Quantum free energy of an octic well at T = 1

With ħ and Boltzmann's constant 1, H = p²/2 + V on the whole line, and V = (1/2)x⁸ + x⁴ − x². Bound F = −T ln Z, where Z = tr e^(−H/T).

Bounds are rounded outwards (lower ones down, upper ones up), and the gaps between them come from the printed numbers, unless stated otherwise.

Take a Gaussian state centred at 0 with variances 6/25 in x and 3/2 in p. By Wick, ⟨x⁸⟩ ≈ 0.3484, ⟨x⁴⟩ ≈ 0.1728 and ⟨x²⟩ ≈ 0.2400, so ⟨H⟩ ≈ 0.7500 + 0.1742 + 0.1728 − 0.2400 ≈ 0.8570. The variances' product is (n + ½)² = 9/25, and that Bose occupation n gives the entropy S = (n + 1)ln(n + 1) − n ln n ≈ 0.3351. Any state has ⟨H⟩ − TS ≥ F (Gibbs–Bogoliubov), so F ≤ 0.5219.

Oscillator states |n⟩ of frequency 5/2 have ⟨H⟩ = (7/125)n⁴ + (14/125)n³ + (13/25)n² + (657/500)n + 629/1000, whose lowest values are 0.629, 2.631, 7.129, 16.811, 35.709. By Peierls's inequality their Boltzmann factors sum to at most Z, so all those with n ≤ 39 together give F ≤ 0.5010.

From below, V = (25/27)x² − 20/27 + P with P = ((1/2)x⁴ + (2/3)x² + 5/3)(x² − 2/3)² ≥ 0. Dropping P lowers every level, and leaves a harmonic well with floor −20/27 and ω² = 50/27. The floor plus T ln(2 sinh(ω/2T)), about −0.74074 + 0.38410, gives F ≥ −0.3567.

Golden–Thompson, tr e^(A+B) ≤ tr e^A e^B, puts F above its classical value: Z ≤ √(T/2π) ∫e^(−V/T). The first factor is 0.39894, and interval arithmetic puts the integral at most 2.3031, so F ≥ 0.0846. Keeping ω²x²/2 with the kinetic energy, for ω = 5/3, Mehler's kernel gives Z ≤ √(ω/(2π sinh(ω/T))) ∫exp((κx² − V)/T) with κ = ω²/2 − Tω tanh(ω/2T) ≈ 0.2518. The first factor is 0.32235, and with κ unrounded the integral is at most 2.535, so F ≥ 0.2019.

Jensen's inequality for paths about their centroid (Feynman–Hibbs) smears V with variance 1/(12T) = 1/12 into (1/2)x⁸ + (7/6)x⁶ + (83/48)x⁴ − (109/288)x² − 829/13824. The same formula then bounds Z from below, with an integral of at least 1.6385, so F ≤ 0.4252. Binding paths to their centroid with frequency ω = 3 (Feynman–Kleinert) cuts the variance to v = (T/ω²)(u coth u − 1) ≈ 0.073021, where u = ω/2T, and adds T ln(sinh u/u) − ω²v/2 ≈ 0.02172. The potential is then about 0.5x⁸ + 1.022x⁶ + 1.560x⁴ − 0.4801x² − 0.03381. Unrounded, it gives an integral of at least 1.6746, so F ≤ 0.4034.

Another split, picked for its gap in a larger basis, is V = (35/4)x² − 315/32 + P with P = ((1/2)x⁴ + (3/2)x² + 35/8)(x² − 3/2)². Now keep P, and let Π project on the harmonic well's lowest states. The levels of ΠHΠ bound F from above. Replacing P by the smaller PΠ(ΠPΠ)⁻¹ΠP (Bazley–Fox) bounds it from below, and changes only finitely many harmonic levels, so the rest sum exactly. Gaps are relative to the estimated mean energy above V's minimum, Δ ≈ 1.04.
states | F ≥ | F ≤ | gap/Δ | time
2 | −0.689 | 0.866 | 150% | <0.01 s
4 | 0.348 | 0.401 | 5.1% | <0.01 s
6 | 0.354 | 0.382 | 2.7% | <0.01 s
8 | 0.3631 | 0.3668 | 0.36% | <0.01 s
12 | 0.36410 | 0.36452 | 0.040% | <0.01 s
16 | 0.364267 | 0.364336 | 0.0066% | <0.01 s
24 | 0.3642917 | 0.3642934 | 0.00016% | <0.01 s
With 8 states the first levels lie in [0.525, 0.528], [2.315, 2.324], [5.25, 5.33], [8.95, 9.05], [13.09, 14.16]. With the first split, 12 states would leave an unrounded gap of 5.4% of Δ. That split's harmonic bound beats the first row's lower bound.

These are the bounds on F over a range of temperatures, with each simple method's parameters chosen anew.
T | harmonic: F ≥ | classical: F ≥ | Mehler: F ≥ | 24 states | Gaussian: F ≤ | Peierls: F ≤ | Hibbs: F ≤ | Kleinert: F ≤
4 | −4.303 | −2.678 | −2.595 | [−2.479, −2.478] | −1.820 | −2.122 | −2.469 | −2.471
2 | −1.380 | −0.546 | −0.449 | [−0.309, −0.308] | 0.013 | −0.091 | −0.283 | −0.290
1 | −0.357 | 0.084 | 0.201 | [0.364, 0.365] | 0.522 | 0.501 | 0.426 | 0.404
1/2 | −0.049 | 0.181 | 0.318 | [0.512, 0.513] | 0.612 | 0.612 | 0.667 | 0.580
1/4 | 0.017 | 0.120 | 0.278 | [0.525, 0.526] | 0.617 | 0.617 | 1.360 | 0.611